Concavity between exact solutions for a sextic potential on the line

(a) A particle on the line has H = −d²/dx² + V with V = x⁶/4 + 2x⁴ − x²/2 (ħ²/2m = 1). E₀ is its lowest energy. Enclose E₀ using nearby potentials whose lowest states are known in closed form.
(b) As in (a), with V = 9x⁶/4 + 6x⁴ − 19x²/2.

Bounds, including those on roots, are rounded outwards (lower ones down, upper ones up). Gaps and percentages come from the rounded numbers as printed.

(a) The ground state has no node, so work among even states. By symmetry all formulas are written for x > 0.

Let λ be the coefficient of x² in V, here −1/2. The lowest level E(λ) is a minimum of linear functions, so it is concave. With φ = e^(−x⁴/8 − x²),
  Hφ = [(λ − 5/2)x² + 2]φ
  H(x²φ) = [(λ − 1/2)x⁴ + 10x² − 2]φ
  H(x⁴φ) = [(λ + 3/2)x⁶ + 18x⁴ − 12x²]φ
  H(x⁶φ) = [(λ + 7/2)x⁸ + 26x⁶ − 30x⁴]φ
At λ = 5/2 − 2N, H keeps polynomials of degree N in x², times φ. The N + 1 eigenfunctions so found have at most N nodes in x > 0, so they are the lowest.

N = 0, λ = 5/2: E = 2.

N = 1, λ = 1/2: the matrix [[2, −2], [−2, 10]] has the characteristic polynomial E² − 12E + 16, with lowest root 6 − 2√5, between 1.5278 and 1.5279.

N = 2, λ = −3/2: the matrix [[2, −2, 0], [−4, 10, −12], [0, −2, 18]] has the characteristic polynomial E³ − 30E² + 204E − 168, with lowest root between 0.9527 and 0.9528.

N = 3, λ = −7/2: the matrix [[2, −2, 0, 0], [−6, 10, −12, 0], [0, −4, 18, −30], [0, 0, −2, 26]] has the characteristic polynomial E⁴ − 56E³ + 896E² − 3904E + 768, with lowest root between 0.2063 and 0.2064.

The chord from N = 1 to 2 lies under the curve, so E₀ ≥ (1/2)(1.5278) + (1/2)(0.9527) ≥ 1.2402. The chord from N = 3 to 2, continued, lies over it: E₀ ≤ (3/2)(0.9528) − (1/2)(0.2063) ≤ 1.3261. The chord from N = 0 to 1, continued, lies over it: E₀ ≤ (3/2)(1.5279) − (1/2)(2) ≤ 1.2919.

A trial state does better. Take ψ = (1 + x²)φ with φ = e^(−3x²/2), so that ψ′/φ = −3x³ − x. Averaging over the normalized φ², ⟨xⁿ⁺²⟩/⟨xⁿ⟩ = (n + 1)/6, so ⟨x²⟩ = 1/6, ⟨x⁴⟩ = 1/12, ⟨x⁶⟩ = 5/72, ⟨x⁸⟩ = 35/432 and ⟨x¹⁰⟩ = 35/288. Then
  norm = ⟨x⁴ + 2x² + 1⟩ = 1/12 + 1/3 + 1 = 17/12
  kinetic = ⟨9x⁶ + 6x⁴ + x²⟩ = 5/8 + 1/2 + 1/6 = 31/24
  potential = ⟨x¹⁰/4 + 5x⁸/2 + 15x⁶/4 + x⁴ − x²/2⟩ = 35/1152 + 175/864 + 25/96 + 1/12 − 1/12 = 1705/3456
and E₀ ≤ (31/24 + 1705/3456)/(17/12) = 6169/4896 < 1.2601.

So 1.2402 ≤ E₀ ≤ 1.2601, a gap of 1.5% of the zero-point energy (1.29). Numerically (uncertified) E₀ ≈ 1.25640. On the same scale the lower bound misses it by 1.3%, and the upper bounds 1.3261, 1.2919 and 1.2601 by 5.4%, 2.8% and 0.29%.

(b) Let λ be the coefficient of x² in V, here −19/2. With φ = e^(−3x⁴/8 − x²),
  Hφ = [(λ + 1/2)x² + 2]φ
  H(x²φ) = [(λ + 13/2)x⁴ + 10x² − 2]φ
  H(x⁴φ) = [(λ + 25/2)x⁶ + 18x⁴ − 12x²]φ
  H(x⁶φ) = [(λ + 37/2)x⁸ + 26x⁶ − 30x⁴]φ
At λ = −6N − 1/2, H keeps polynomials of degree N in x², times φ.

N = 0, λ = −1/2: E = 2.

N = 1, λ = −13/2: the matrix [[2, −2], [−6, 10]] has the characteristic polynomial E² − 12E + 8, with lowest root 6 − 2√7, between 0.7084 and 0.7085.

N = 2, λ = −25/2: the matrix [[2, −2, 0], [−12, 10, −12], [0, −6, 18]] has the characteristic polynomial E³ − 30E² + 140E + 216, with lowest root between −1.2142 and −1.2141.

N = 3, λ = −37/2: the matrix [[2, −2, 0, 0], [−18, 10, −12, 0], [0, −12, 18, −30], [0, 0, −6, 26]] has the characteristic polynomial E⁴ − 56E³ + 656E² + 1280E − 12096, with lowest root between −4.3855 and −4.3854.

The chord from N = 1 to 2 lies under the curve, so E₀ ≥ (1/2)(0.7084) + (1/2)(−1.2142) ≥ −0.2529. The chord from N = 3 to 2, continued, lies over it: E₀ ≤ (3/2)(−1.2141) − (1/2)(−4.3855) ≤ 0.3716. The chord from N = 0 to 1, continued, lies over it: E₀ ≤ (3/2)(0.7085) − (1/2)(2) ≤ 0.0628.

A trial state does better. Take ψ = (1 + 5x²/2)φ with φ = e^(−15x²/8), so that ψ′/φ = 5x/4 − 75x³/8. Averaging over the normalized φ², ⟨xⁿ⁺²⟩/⟨xⁿ⟩ = 2(n + 1)/15, so ⟨x²⟩ = 2/15, ⟨x⁴⟩ = 4/75, ⟨x⁶⟩ = 8/225, ⟨x⁸⟩ = 112/3375 and ⟨x¹⁰⟩ = 224/5625. Then
  norm = ⟨25x⁴/4 + 5x² + 1⟩ = 1/3 + 2/3 + 1 = 2
  kinetic = ⟨5625x⁶/64 − 375x⁴/16 + 25x²/16⟩ = 25/8 − 5/4 + 5/24 = 25/12
  potential = ⟨225x¹⁰/16 + 195x⁸/4 − 217x⁶/8 − 83x⁴/2 − 19x²/2⟩ = 14/25 + 364/225 − 217/225 − 166/75 − 19/15 = −34/15
and E₀ ≤ (25/12 − 34/15)/2 = −11/120 < −0.0916.

So −0.2529 ≤ E₀ ≤ −0.0916, a gap of 5.5% of the zero-point energy (2.91). Numerically (uncertified) E₀ ≈ −0.14269. On the same scale the lower bound misses it by 3.8%, and the upper bounds 0.3716, 0.0628 and −0.0916 by 18%, 7.1% and 1.8%.